Closing an energy window from both sides: 10 electrons in 8 orbitals of the molecule C=C1N=CO1 with its C4–H8 bond stretched to 2.05 Å

The molecule C₃H₃NO (SMILES C=C1N=CO1, with its heavy atoms numbered from the left), with its C4–H8 bond stretched from 1.07 to 2.05 Å. Bond lengths in Å: C1–C2 1.31; N–C4 1.29. We keep 10 electrons in 8 localized RHF/6-31G* orbitals, and freeze the other 26. Filled in the mean field: 1 = σ(C4–H8), 2 = sp(N), 3 = p(O), 4 = π(N–C4), 5 = π(C1–C2). Empty: 6 = π*(N–C4), 7 = π*(C1–C2), 8 = σ*(C4–H8).

H = Σ h_pq E_pq + ½ Σ (pq|rs)(E_pq E_rs − δ_qr E_ps), where E_pq = a_p†a_q + b_p†b_q, and a and b annihilate up and down electrons. Our bounds are for this finite model, defined by these rounded integrals, with h_pq = h_qp, (pq|rs) = (qp|rs) = (rs|pq) and all others zero. Repulsion integrals under 12 were replaced by their mean field. All energies are in millihartree.
h11 = −2887, h22 = −3681, h33 = −3369, h44 = −3622, h55 = −2671, h66 = −3230, h77 = −2477, h88 = −2583, h12 = −9, h18 = −509, h28 = 26, h34 = −64, h35 = −57, h36 = 101, h37 = −4, h45 = −86, h46 = −129, h47 = −141, h56 = −144, h57 = 391, h67 = −99
(11|11) = 498, (11|22) = 226, (11|33) = 251, (11|44) = 298, (11|55) = 156, (11|66) = 361, (11|77) = 165, (11|88) = 479, (22|22) = 755, (22|33) = 230, (22|44) = 495, (22|55) = 234, (22|66) = 430, (22|77) = 264, (22|88) = 224, (33|33) = 727, (33|44) = 292, (33|55) = 259, (33|66) = 345, (33|77) = 288, (33|88) = 253, (44|44) = 518, (44|55) = 247, (44|66) = 477, (44|77) = 276, (44|88) = 284, (55|55) = 463, (55|66) = 233, (55|77) = 464, (55|88) = 157, (66|66) = 506, (66|77) = 257, (66|88) = 339, (77|77) = 494, (77|88) = 167, (88|88) = 510
(14|14) = 12, (16|16) = 31, (18|18) = 165, (24|24) = 42, (26|26) = 36, (36|36) = 40, (37|37) = 15, (46|46) = 133, (47|47) = 19, (56|56) = 12, (57|57) = 131, (67|67) = 14, (68|68) = 20
(11|18) = 51, (11|34) = 16, (11|36) = −26, (11|45) = −13, (11|46) = −82, (11|47) = 21, (11|56) = 34, (11|57) = −30, (22|18) = 49, (22|28) = −26, (22|34) = −32, (22|36) = −46, (22|37) = −15, (22|45) = 15, (22|46) = 151, (22|47) = 58, (22|56) = 19, (22|57) = −46, (22|67) = 55, (33|18) = 64, (33|36) = 102, (33|37) = 66, (33|46) = −44, (33|56) = 13, (33|57) = −61, (33|67) = 23, (44|18) = 87, (44|36) = −44, (44|46) = 56, (44|47) = 47, (44|56) = 31, (44|57) = −58, (44|67) = 36, (55|18) = 29, (55|37) = −23, (55|45) = 13, (55|46) = 21, (55|47) = −36, (55|56) = −33, (55|67) = −16, (66|18) = 122, (66|36) = −37, (66|46) = −18, (66|47) = 42, (66|56) = 39, (66|57) = −48, (66|67) = 23, (77|18) = 32, (77|37) = −23, (77|45) = 17, (77|46) = 30, (77|47) = −36, (77|56) = −30, (77|57) = −20, (88|34) = 13, (88|36) = −19, (88|46) = −68, (88|47) = 18, (88|56) = 30, (88|57) = −30
(14|16) = −18, (14|68) = −14, (16|48) = −12, (16|68) = 23, (18|36) = −13, (18|46) = −42, (18|56) = 15, (24|26) = 37, (24|27) = 13, (26|27) = 12, (34|46) = −28, (35|57) = −13, (36|37) = 17, (37|46) = −14, (45|46) = 17, (45|57) = −20, (46|47) = 15, (46|56) = −13, (46|67) = 27, (56|57) = −18, (57|67) = −22

We want a narrow window on the energy E of the lowest singlet. Is the lower bound or the trial state more at fault? The variational 2-RDM (two-electron reduced density matrix) lower bound, or bootstrap, is a semidefinite program. Its unknowns are the one- and two-body moments (expectation values), and it minimizes ⟨H⟩ under conditions that the true state meets. The moments that it finds, the minimizer, need not be those of any state. They can be taken real, and averaged over spin rotations and the changes of orbitals' signs that leave H unchanged. We start with the sum rules ⟨N⟩ = 10, ⟨E_pq N⟩ = 10⟨E_pq⟩ and ⟨S²⟩ = 0, and with ⟨O†O⟩ ≥ 0 for every O that removes two electrons (the P condition), adds two (Q) or moves one (G). At each step we try further conditions, going on to larger ones, up to a limit, if none gains much. We shortlist them by their results, and from that list keep the cheapest that gains at least two thirds as much as the best. We then try some larger trial states, and take the smallest that would gain more than that condition did. As if full CI were out of reach, we allow at most 999 coefficients.

For orbital 1, say, α1 = a1†a1, β1 = b1†b1, α1′ = 1 − α1, n1 = E11, m1 = 2 − n1, S1 is its spin, and z1, s1 and d1 project on zero, single and double occupation. A configuration lists the number of electrons in each orbital. The upper bound comes from a cheap configuration-interaction (CI) trial state, here CI in the configurations 22222000, 02222002, 22220020, 22202200, 12212101, 12221101, 22022200, 20222200 and 02222200, at −18942.739. Its main configurations, with their weights rounded down, are 22222000 89.8%, 02222002 5.1%, 22220020 2.2%, 22202200 1.9%, 12212101 0.56%, 12221101 0.06%. We start from the minimizer's likeliest configuration, and add others, now and later, in order of their gains in perturbation theory. Numbers are computed in floating point unless they are called proved. Proved bounds are rounded outwards. Unproved energies and gains can be off by 1 in their last digit, as we round them so that they add up. Working uses the printed numbers, an expectation value given without working uses the unrounded moments, and a 0 may be a small number rounded.

Step 1. P, Q and G give −18968.488, which leaves a gap of 25.749. We show a few of the moments, rounded, in units of 10⁻⁴. We mostly pick ones that differ a lot from the trial state's, or that a test below depends on.
moment | meaning | trial state | minimizer
d8 | σ*(C4–H8) doubly occupied | 511 | 683
m4 | holes in π(N–C4) | 451 | 943
n6 | electrons in π*(N–C4) | 487 | 1038
m1n6 | holes in σ(C4–H8) times electrons in π*(N–C4) | 79 | 637
m1n8 | holes in σ(C4–H8) times electrons in σ*(C4–H8) | 2108 | 2854
E64² | a pair from π(N–C4) to π*(N–C4) | −2665 | −3677
E75² | a pair from π(C1–C2) to π*(C1–C2) | −2848 | −3677
Against the trial state, the minimizer changes the terms of H that move no electrons by +49.73. Among the others, it saves most on moving a pair from π(N–C4) to π*(N–C4) (−13.45), then a pair from π(C1–C2) to π*(C1–C2) (−10.86), then a pair from σ(C4–H8) to σ*(C4–H8) (−10.21).
With K = n6 + n7 + n8 electrons excited, ⟨K(K − 1)⟩/⟨K⟩ would be 1 for double excitations alone. It is 1.00 in the trial state and 1.92 in the minimizer, whose excitations come in larger bunches.

Erdahl's T1 condition is ⟨O†O + OO†⟩ ≥ 0 for any sum O of products of three annihilators. The three-body terms cancel. T2 is like T1, but for products of a creator followed by two annihilators. The negative eigenvalues of the whole T1 matrix, over spin orbitals, add up to −4449 in those units, with most weight on products of the orbitals 168 (12%), 157 (10%), 468 (9%) and 457 (9%). Those of T2 add up to −19814, led by 1†18 (3%), 1†46 (3%), 8†46 (3%) and 4†18 (3%).

To find the numbered tests, we scan thousands of simple inequalities at the minimizer, and pick a few that it breaks, favouring short ones with a large estimated gain.

(1) X = n8 − m1, the electrons in σ(C4–H8) and σ*(C4–H8) less 2, takes integer values, so X² ≥ X.
⟨X⟩ = ⟨n8 − m1⟩ = 1552 − 1455 = 97
⟨X²⟩ = ⟨m1 + n8 + 2 z1 + 2 d8 − 2 m1n8⟩ = 1455 + 1552 + 2(690) + 2(683) − 2(2854) = 45
⟨½X(X − 1)⟩ = ½(45) − ½(97) = −26, which is impossible. The trial state gives 12.4. Mixing in 26/38.4 ≈ 68% of the trial state would repair it, so alone it can close at most that much of the gap.

(2) An odd number of electrons in σ(C4–H8), π*(N–C4) and σ*(C4–H8) leaves a net spin. With Y = m1 − n6 − n8 + 1 and T = S1 + S6 + S8, Y + 2Tz is odd, so its square is at least 1, and averaging over rotations gives 3Y² + 4T² ≥ 3.
⟨Y²⟩ = ⟨1 + 3 m1 − n6 − n8 + 2 z1 + 2 d6 + 2 d8 − 2 m1n6 − 2 m1n8 + 2 n6n8⟩ = 10000 + 3(1455) − 1038 − 1552 + 2(690) + 2(451) + 2(683) − 2(637) − 2(2854) + 2(532) = 9505
⟨T²⟩ = ⟨¾ s1 + ¾ s6 + ¾ s8 + 2 S1·S6 + 2 S1·S8 + 2 S6·S8⟩ = ¾(75) + ¾(135) + ¾(185) + 2(29) + 2(−40) + 2(−69) ≈ 136
⟨3Y² + 4T² − 3⟩ = 3(9505) + 4(136) − 30000 = −941, which is impossible. The trial state gives 0.

T2′ extends T2 by letting each of its two squares add its own single annihilators, on any of the same orbitals, to O. Braces limit O to some orbitals. Three sets in braces give the orbitals for each of O's three factors. We can ask that a few orbitals have a positive reduced density matrix, with only the electron numbers and spins that the other orbitals can complete. Its higher moments are new unknowns, shared with any other condition on those orbitals.
A condition's cost is its number of Lagrange multipliers: one for an equation or inequality, and r(r + 1)/2 for each spin block with r rows, which makes 6304 for P, Q and G. Its least eigenvalue is that of its matrix at the current minimizer, in the moments' units, with a row for each distinct product of operators. Its gain is the rise in the bound when we add it and solve again. A density matrix has a row for each allowed state. Higher moments are chosen to make the least eigenvalue as large as possible, even where kept conditions share them.
To search for good orbitals for a type of condition, we estimate the gains of many choices, solve with up to three of the most promising, and list the best. Other candidates may just take the orbitals of a numbered test. In all we solve with 10 conditions, and list 7.
condition | cost | least eigenvalue | gain
(1) alone | 1 | – | 0.078
(1) for every choice of orbitals | 28 | – | 0.078
T2′ on {6,7} | 81 | −18 | 0.044
density matrix of {1,6,8} | 105 | −5.0 | 2.295
T1 on {1,8}{4,8}{3,4,6,7,8} | 433 | −124 | 2.561
T2 on {1,3,4,5,6,7,8}†{1,6}{1,8} | 1456 | −142 | 2.743
T2′ on {1,3,4,5,6,7}†{1,6}{6,8} | 1767 | −159 | 2.536
We keep the density matrix of {1,6,8}, and the gap falls to 23.454.

We can also lower the upper bound. The trial state has 11 coefficients, one for each spin-adapted configuration, and we try some with more.
trial state | coefficients | fall in energy
the same CI with 02202202 and 02220022 added | 13 | 4.604
CI with a fixed number of electrons in each group of orbitals (2 in {1,8}, 2 in {2}, 2 in {3}, 2 in {4,6}, 2 in {5,7}) | 37 | 5.885
CI with no singly occupied orbital (DOCI) | 56 | 2.021
CISD (up to two electrons moved from 22222000) | 136 | 7.477
We move to the same CI with 02202202 and 02220022 added, at −18947.343, and the gap falls to 18.850.

Step 2.
moment | meaning | trial state | minimizer
n6 | electrons in π*(N–C4) | 558 | 995
z1 | σ(C4–H8) empty | 608 | 678
n7n8 | electrons in π*(C1–C2) times electrons in σ*(C4–H8) | 64 | 736
E64² | a pair from π(N–C4) to π*(N–C4) | −2961 | −3603
E41E86 | electrons from σ(C4–H8) to π(N–C4) and from π*(N–C4) to σ*(C4–H8) | 591 | 879
⟨K(K − 1)⟩/⟨K⟩ is 1.80, against 1.11 in the trial state.

The negative eigenvalues of T1 add up to −3695, led by 468 (16%), 157 (14%), 168 (7%) and 457 (7%). Those of T2 add up to −17390, led by 1†46 (4%), 8†57 (4%), 8†18 (3%) and 4†48 (3%).

(3) This tests the amplitude for moving two electrons from σ(C4–H8) and π*(N–C4) to π(N–C4) and σ*(C4–H8) with the T2 operators u = b1†a1a8 and v = b4†a1a6, writing (u,v) for ⟨u†v + vu†⟩.
(u,u) = ⟨α1β1′α8 + α1′β1α8′⟩ = ⟨½ m1 − z1 + ⅔ S1·S8⟩ = ½(1475) − 678 + ⅔(−46) ≈ 28.8
(v,v) = ⟨α1β4′α6 + α1′β4α6′⟩ = ⟨½ m1 − ¼ m1m4 − ¼ m1n6 + ¼ m4n6 + ⅓ S1·S4 + ⅓ S1·S6 + ⅓ S4·S6⟩ = ½(1475) − ¼(491) − ¼(400) + ¼(1599) + ⅓(−49) + ⅓(11) + ⅓(−36) ≈ 890
(u,v) = ⟨−a8†b4†b1a6⟩ = ⟨−⅓ E41E86 − ⅙ E81E46⟩ = −⅓(879) − ⅙(−384) = −229
For O = 4u + v, (O,O) = 16(28.8) + 890 + 8(−229) ≈ −481, which is impossible. The trial state gives 110. So alone it can close at most 481/591 ≈ 81% of the gap.

(4) An odd number of electrons in π(C1–C2), π*(C1–C2) and σ*(C4–H8) leaves a net spin. With Y = m5 − n7 + n8 − 1 and T = S5 − S7 + S8, Y + 2Tz is odd, so 3Y² + 4T² ≥ 3.
⟨Y²⟩ = ⟨1 − m5 + 3 n7 − n8 + 2 z5 + 2 d7 + 2 d8 − 2 m5n7 + 2 m5n8 − 2 n7n8⟩ = 10000 − 830 + 3(787) − 1495 + 2(397) + 2(372) + 2(684) − 2(1516) + 2(510) − 2(736) = 9458
⟨T²⟩ = ⟨¾ s5 + ¾ s7 + ¾ s8 − 2 S5·S7 + 2 S5·S8 − 2 S7·S8⟩ = ¾(35) + ¾(42) + ¾(128) − 2(1) + 2(−5) − 2(10) ≈ 122
⟨3Y² + 4T² − 3⟩ = 3(9458) + 4(122) − 30000 = −1138, which is impossible. The trial state gives 46.

Doublet or quartet limits O to that spin.
We solve with 12 conditions, and list 9.
condition | cost | least eigenvalue | gain
(4) alone | 1 | – | 0.176
(3) alone | 1 | – | 0.292
T2 on {1,4}†{1}{6,8} | 46 | −28 | 0.292
density matrix of {5,7,8} | 105 | −4.4 | 0.227
quartet T2 on {1,4,6,8} | 300 | −57 | 1.105
T2′ on {5,6,7} | 606 | −58 | 0.545
T2 on {1,3,4,5,6,7,8}†{1,6}{1,8} | 1456 | −121 | 1.305
T2′ on {4,5,6,7}†{1,8}{4,5,6} | 2130 | −160 | 2.393
T2 on {4,5,6,8}†{1,6,8}{1,4,6,8} | 2130 | −104 | 1.481
We keep T2′ on {4,5,6,7}†{1,8}{4,5,6}, and the gap falls to 16.457.

trial state | coefficients | fall in energy
the same CI with 22220110 and 22200220 added | 15 | 3.178
the same CI with 22220110, 22200220, 22211200, 12222001, 22212100, 22112200, 22112110 and 22022110 added | 22 | 6.924
CI with at most two singly occupied orbitals | 476 | 5.524
CISDTQ (up to four electrons moved from 22222000) | 901 | 11.606
We move to the same CI with 22220110 and 22200220 added, at −18950.521, and the gap falls to 13.279.

Step 3.
moment | meaning | trial state | minimizer
m4 | holes in π(N–C4) | 554 | 831
n6 | electrons in π*(N–C4) | 612 | 976
m5n7 | holes in π(C1–C2) times electrons in π*(C1–C2) | 1255 | 1475
n6n7 | electrons in π*(N–C4) times electrons in π*(C1–C2) | 52 | 331
E64² | a pair from π(N–C4) to π*(N–C4) | −3090 | −3426
Against the trial state, the minimizer changes the terms of H that move no electrons by +28.15. Among the others, it saves most on moving a pair from π(N–C4) to π*(N–C4) (−4.47), then an electron from σ(C4–H8) to σ*(C4–H8) (−3.77), then an electron from π(N–C4) to π*(N–C4) (−3.34).
⟨K(K − 1)⟩/⟨K⟩ is 1.41, against 1.13 in the trial state.

The negative eigenvalues of T1 add up to −1708, led by 457 (13%), 157 (10%), 168 (10%) and 468 (8%). Those of T2 add up to −7873, led by 6†57 (4%), 4†18 (3%), 1†46 (3%) and 8†57 (3%).

(5) An odd number of electrons in π(N–C4), π(C1–C2) and π*(C1–C2) leaves a net spin. With Y = m4 + m5 − n7 − 1 and T = S4 + S5 − S7, Y + 2Tz is odd, so 3Y² + 4T² ≥ 3.
⟨Y²⟩ = ⟨1 − m4 − m5 + 3 n7 + 2 z4 + 2 z5 + 2 d7 + 2 m4m5 − 2 m4n7 − 2 m5n7⟩ = 10000 − 831 − 823 + 3(763) + 2(328) + 2(388) + 2(357) + 2(182) − 2(242) − 2(1475) = 9711
⟨T²⟩ = ⟨¾ s4 + ¾ s5 + ¾ s7 + 2 S4·S5 − 2 S4·S7 − 2 S5·S7⟩ = ¾(174) + ¾(47) + ¾(50) + 2(−13) − 2(−1) − 2(3) ≈ 173
⟨3Y² + 4T² − 3⟩ = 3(9711) + 4(173) − 30000 = −175, which is impossible. The trial state gives 0.

(6) This tests the amplitude for moving a pair from π*(N–C4) to π*(C1–C2) with the T2 operators u = b6†a5a7, v = b6†a5a6 and w = b7†a5a6.
(u,u) = ⟨α5β6′α7 + α5′β6α7′⟩ = ⟨½ n7 + ¼ m5n6 − ¼ m5n7 − ¼ n6n7 + ⅓ S5·S6 + ⅓ S5·S7 + ⅓ S6·S7⟩ = 0
(v,v) = ⟨α5α6β6′ + α5′α6′β6⟩ = ⟨½ n6 − d6 + ⅔ S5·S6⟩ = 100
(w,w) = ⟨α5α6β7′ + α5′α6′β7⟩ = ⟨½ n6 − ¼ m5n6 + ¼ m5n7 − ¼ n6n7 + ⅓ S5·S6 + ⅓ S5·S7 + ⅓ S6·S7⟩ = 669
(u,v) = ⟨a7†a6 − a7†a6α5′ − a7†a6β6⟩ = ⟨½ E76 − ½ n6E76 − ⅙ E76m5 − ⅙ E75E56⟩ = −18
(u,w) = ⟨−a7†b7†b6a6⟩ = ⟨−½ E76²⟩ = −108
(v,w) = ⟨b7†b6α5′ − b7†b6α6⟩ = ⟨−½ n6E76 + ⅓ E76m5 − ⅙ E75E56⟩ = −95
For O = 5u + v + w, (O,O) = 25(0) + 100 + 669 + 10(−18) + 10(−108) + 2(−95) = −681, which is impossible. The trial state gives 506.

We solve with 17 conditions, and list 9. From a long list like this one we also drop some at random, but never the best of all.
condition | cost | least eigenvalue | gain
density matrix of {4,5,7} | 105 | −1.3 | 0.183
(5) for every choice of orbitals | 168 | – | 0.023
T2 on {5,6,7} | 423 | −34 | 0.279
T2 on {6,7,8}†{6,7}{1,3,4,5,6} | 2031 | −40 | 0.595
T2 on {4,5,6,8}†{1,6,8}{1,4,6,8} | 2130 | −35 | 0.115
T1 on {4,5,6,7}{3,4,5,7,8}{3,4,6,7,8} | 2556 | −45 | 1.128
quartet T2 on {1,3,4,5,6,7,8}†{3,5,6,7,8}{4,5,6,7,8} | 5565 | −58 | 1.869
T1 on {1,2,3,4,5,6,7} | 6958 | −46 | 1.558
T1 on {1,3,4,5,6,7,8} | 6958 | −63 | 1.880
The last addition has cut the gain of T2 on {4,5,6,8}†{1,6,8}{1,4,6,8} from 1.481 to 0.115. We keep quartet T2 on {1,3,4,5,6,7,8}†{3,5,6,7,8}{4,5,6,7,8}, and the gap falls to 11.410.

trial state | coefficients | fall in energy
the same CI with 22211200, 22212100, 22112200, 12222001, 22112110, 22022110, 02220112 and 12122101 added | 25 | 4.322
multireference CISD (up to two electrons moved from 22222000 or 02222002) | 228 | 5.644
multireference CISD (up to two electrons moved from 22222000, 02222002 or 22220020) | 317 | 7.800
CISDT (up to three electrons moved from 22222000) | 466 | 0.680
We move to the same CI with 22211200, 22212100, 22112200, 12222001, 22112110, 22022110, 02220112 and 12122101 added, at −18954.843, and the gap falls to 7.088.

Step 4.
moment | meaning | trial state | minimizer
n6 | electrons in π*(N–C4) | 749 | 939
z2 | sp(N) empty | 5 | 13
n7n8 | electrons in π*(C1–C2) times electrons in σ*(C4–H8) | 74 | 260
S1·S2 | spin correlation of σ(C4–H8) and sp(N) | 0 | 6
E75² | a pair from π(C1–C2) to π*(C1–C2) | −3372 | −3566
⟨K(K − 1)⟩/⟨K⟩ is 1.36, against 1.12 in the trial state.

The negative eigenvalues of T1 add up to −475, led by 168 (18%), 457 (11%), 467 (7%) and 158 (6%). Those of T2 add up to −3094, led by 4†18 (5%), 1†18 (4%), 8†18 (3%) and 6†18 (3%).

(7) The spin of σ(C4–H8) can couple to sp(N) only while that holds one electron, and S1·S2 is −¾ in a singlet and ¼ in a triplet. So S1·S2 ≤ ¼ s2.
⟨¼ s2 − S1·S2⟩ = ¼(6) − 6 = −4.5, which is impossible. The trial state gives 0.

We solve with 12 conditions, and list 9.
condition | cost | least eigenvalue | gain
density matrix of {1,2} | 15 | −2.7 | 0.048
T2′ on {1,4,6,8} | 2928 | −34 | 0.108
T1 on {1,2,3,4,5,6,7} | 6958 | −11 | 0.290
T1 on {1,3,4,5,6,7,8} | 6958 | −36 | 0.439
T1 on {1,2,6,7,8}{1,2,6,7,8}{2,3,4,5,6,7,8} | 7490 | −31 | 0.309
T2 on {1,2,4,6,7,8}†{1,6,8}{1,2,4,8} | 8745 | −25 | 0.135
T2′ on {2,3,4,6,7} | 10455 | −12 | 0.223
all of T1 | 15792 | −38 | 0.780
T2′ on {1,2,3,4,5,6,8}†{1,6,8}{1,2,3,4,8} | 22876 | −45 | 0.549
We keep all of T1, and the gap falls to 6.308.

trial state | coefficients | fall in energy
the same CI with 22212010, 22220200, 12210121 and 12202201 added | 30 | 1.137
the same CI with 22212010, 22220200, 12210121, 12202201, 02212102, 20222110, 22121020 and 22202020 added | 34 | 1.837
multireference CISD (up to two electrons moved from 22222000 or 02222002) | 228 | 1.322
multireference CISD (up to two electrons moved from 22222000, 02222002 or 22220020) | 317 | 3.478
We move to the same CI with 22212010, 22220200, 12210121 and 12202201 added, at −18955.980, and the gap falls to 5.171.

Step 5.
moment | meaning | trial state | minimizer
m5 | holes in π(C1–C2) | 695 | 799
n6 | electrons in π*(N–C4) | 787 | 919
m2m3 | holes in sp(N) times holes in p(O) | 0 | 22
E32² | a pair from sp(N) to p(O) | 11 | 23
E75² | a pair from π(C1–C2) to π*(C1–C2) | −3416 | −3565
Against the trial state, the minimizer changes the terms of H that move no electrons by +12.98. Among the others, it saves most on moving a pair from π(C1–C2) to π*(C1–C2) (−1.94), then a pair from σ(C4–H8) to σ*(C4–H8) (−1.44), then an electron from π(N–C4) to π*(N–C4) (−1.43).

The whole T1 matrix has hardly any negative part. The negative eigenvalues of T2 add up to −1014, led by 1†18 (6%), 2†36 (3%), 8†18 (3%) and 6†46 (3%).

(8) An orbital that is empty or doubly occupied acts as a spin ½ (Anderson's pseudospin), which adding a pair flips. W = ¼[(n2 − 1)(n3 − 1) + (E23² + E32²)] is a product of the pseudospins of sp(N) and p(O). It is ¼ or −¾ if neither is singly occupied, and otherwise 0. So W ≤ ¼(1 − s3).
⟨¼(1 − s3) − W⟩ = ⟨¼ m2 + ½ z3 − ¼ m2m3 − ½ E32²⟩ = ¼(28) + ½(14) − ¼(22) − ½(23) = −3, which is impossible. The trial state gives 1. So alone it can close at most 3/4 ≈ 75% of the gap.

condition | cost | least eigenvalue | gain
(8) alone | 1 | – | 0.048
(8) for every choice of orbitals | 56 | – | 0.048
T2′ on {1,2,3,4,5,6,8}†{1,6,8}{1,2,3,4,8} | 22876 | −23 | 0.336
T2′ on {1,3,4,5,6,7,8}†{3,4,8}{1,4,5,6,8} | 22876 | −20 | 0.371
quartet T2 | 25200 | −9.1 | 0.403
We keep T2′ on {1,3,4,5,6,7,8}†{3,4,8}{1,4,5,6,8}, and the gap falls to 4.800.

trial state | coefficients | fall in energy
the same CI with 02212102, 22121020, 20222110 and 22202110 added | 34 | 0.716
the same CI with 02212102, 22121020, 20222110, 22202110, 02200222, 22210120, 02211202 and 22202020 added | 38 | 1.226
multireference CISD (up to two electrons moved from 22222000, 02222002 or 22220020) | 317 | 2.341
CISDTQ (up to four electrons moved from 22222000) | 901 | 2.969
We move to the same CI with 02212102, 22121020, 20222110 and 22202110 added, at −18956.696, and the gap falls to 4.084.

We stop here, at our limit of five steps.

These five additions cost 46468. Leaving out each addition in turn would lose 0.051, 0.006, 0.178, 0.420 and 0.371. For comparison, with the last trial state, P, Q and G would leave 4.868 with all of T1 at a cost of 15792, or 2.829 with all of T2′ at a cost of 164856.

For the conditions that we kept, the Lagrange multipliers write H as a constant plus terms with nonnegative expectation values (a sum-of-squares certificate, too long to print). Rounding them and the trial state, checking in exact arithmetic and rounding the result outwards proves −18960.780 ≤ E ≤ −18956.696.
Evaluating the certificate in the trial state shows where the remaining gap is, rounded so as to add up: 0.103 in P, 0.674 in Q, 0.934 in G, 0.016 in the density matrix of {1,6,8}, 0.033 in T2′ on {4,5,6,7}†{1,8}{4,5,6}, 0.515 in quartet T2 on {1,3,4,5,6,7,8}†{3,5,6,7,8}{4,5,6,7,8}, 1.088 in all of T1 and 0.721 in T2′ on {1,3,4,5,6,7,8}†{3,4,8}{1,4,5,6,8}. Full CI, which is affordable here, gives −18959.192, so 2.496 of the gap is the trial state's own error.